Spectral gap of a quantum graph with eleven vertices and 13 wires

The wires are AB, AC, AF, CD, CE, CF, DG, DI, EF, EH, GH, GJ, HK of length 1. The Hamiltonian is −d²/dx², with ψ continuous and outgoing slopes that add up to zero at each vertex, so λ₁ = 0. Bound the gap λ₂. How far does it fall when a wire is cut at its midpoint?

Bounds are rounded outwards (lower ones down, upper ones up). Percentages and ratios come from the printed bounds.

Cutting AB, DI, GJ or HK disconnects the graph, so rearrangement compares it only with an interval of the same length 13 (Nicaise): λ₂ ≥ π²/169 ≥ 0.0584.

From above, take ψ linear on each wire, with A = 7, B = 9, C = 3, D = −3, E = 1, F = 5, G = −7, H = −5, I = −4, J = −9, K = −6.

wire | ℓ | ∫ψ′² | ∫ψ | ∫ψ²
AB | 1 | 4 | 8 | 193/3
AC | 1 | 16 | 5 | 79/3
AF | 1 | 4 | 6 | 109/3
CD | 1 | 36 | 0 | 3
CE | 1 | 4 | 2 | 13/3
CF | 1 | 4 | 4 | 49/3
DG | 1 | 16 | −5 | 79/3
DI | 1 | 1 | −7/2 | 37/3
EF | 1 | 16 | 3 | 31/3
EH | 1 | 36 | −2 | 7
GH | 1 | 4 | −6 | 109/3
GJ | 1 | 4 | −8 | 193/3
HK | 1 | 1 | −11/2 | 91/3
all | 13 | 146 | −2 | 1013/3

With its mean removed, λ₂ ≤ 146/(1013/3 − (−2)²/13) = 5694/13157 ≤ 0.4328.

On all such functions, ∫ψ′² − 0.42∫ψ² has the diagonal (2.58, 0.86, 3.44, 2.58, 2.58, 2.58, 2.58, 2.58, 0.86, 0.86, 0.86) and the off-diagonals −1.07 for ℓ = 1. Of its pivots 2.58, 0.416, 2.52, 2.13, 2.03, −2.39, 2.20, 2.17, 0.411, 0.174, 0.085, one is negative, so these functions' gap exceeds 0.42. The rest of a general ψ vanishes at the vertices, adds its energy without a cross term, and costs at least π². By Cauchy–Schwarz, 1/λ₂ ≤ 1/0.42 + 1/π², so λ₂ ≥ 0.4028. Dividing the wires into equal elements, the same two arguments give:

length | nodes | lower | upper | width/upper | time
1 | 11 | 0.412 | 0.431 | 4.4% | 2 ms
1/2 | 24 | 0.4149 | 0.4194 | 1.1% | 3 ms
1/4 | 50 | 0.4155 | 0.4167 | 0.29% | 4 ms
1/8 | 102 | 0.41573 | 0.41601 | 0.067% | 10 ms

On a wire of length ℓ, a solution of energy k² is fixed by its end values, which allows an exact count. The number of levels below k² is Σ⌊kℓ/π⌋ plus the number of negative Gaussian pivots of the vertex matrix with diagonal Σ cot kℓ and off-diagonals −1/sin kℓ.

Here every kℓ is below π, so only the pivots count.

k | pivots, A to K | count
0.64481 | 3.99, 0.636, 3.87, 3.27, 3.12, −4.01, 3.38, 3.30, 0.617, 0.232, 1.0×10⁻⁵ | 1
0.64482 | 3.99, 0.636, 3.87, 3.27, 3.12, −4.01, 3.38, 3.30, 0.617, 0.232, −0.00020 | 2

The count alone gives 0.415779 ≤ λ₂ ≤ 0.415793, and its lower bound is 7.1 times the first one.

A cut only removes a constraint, so it cannot raise λ₂. The same count is repeated for each wire that lies on a loop.

cut | trial ψ at its vertices | new λ₂ ≥ | new λ₂ ≤ | change of midpoint
CD | 3, −3 | 0.14329 | 0.14330 | −66%
EH | 1, −5 | 0.15629 | 0.15630 | −62%
AC | 7, 3 | 0.29568 | 0.29569 | −29%
DG | −3, −7 | 0.19366 | 0.19367 | −53%
EF | 1, 5 | 0.32486 | 0.32487 | −22%
AF | 7, 5 | 0.35985 | 0.35986 | −13%
CE | 3, 1 | 0.38370 | 0.38371 | −7.7%
CF | 3, 5 | 0.39582 | 0.39583 | −4.8%
GH | −7, −5 | 0.21210 | 0.21211 | −49%

Among these, the largest fall is 66%, for CD.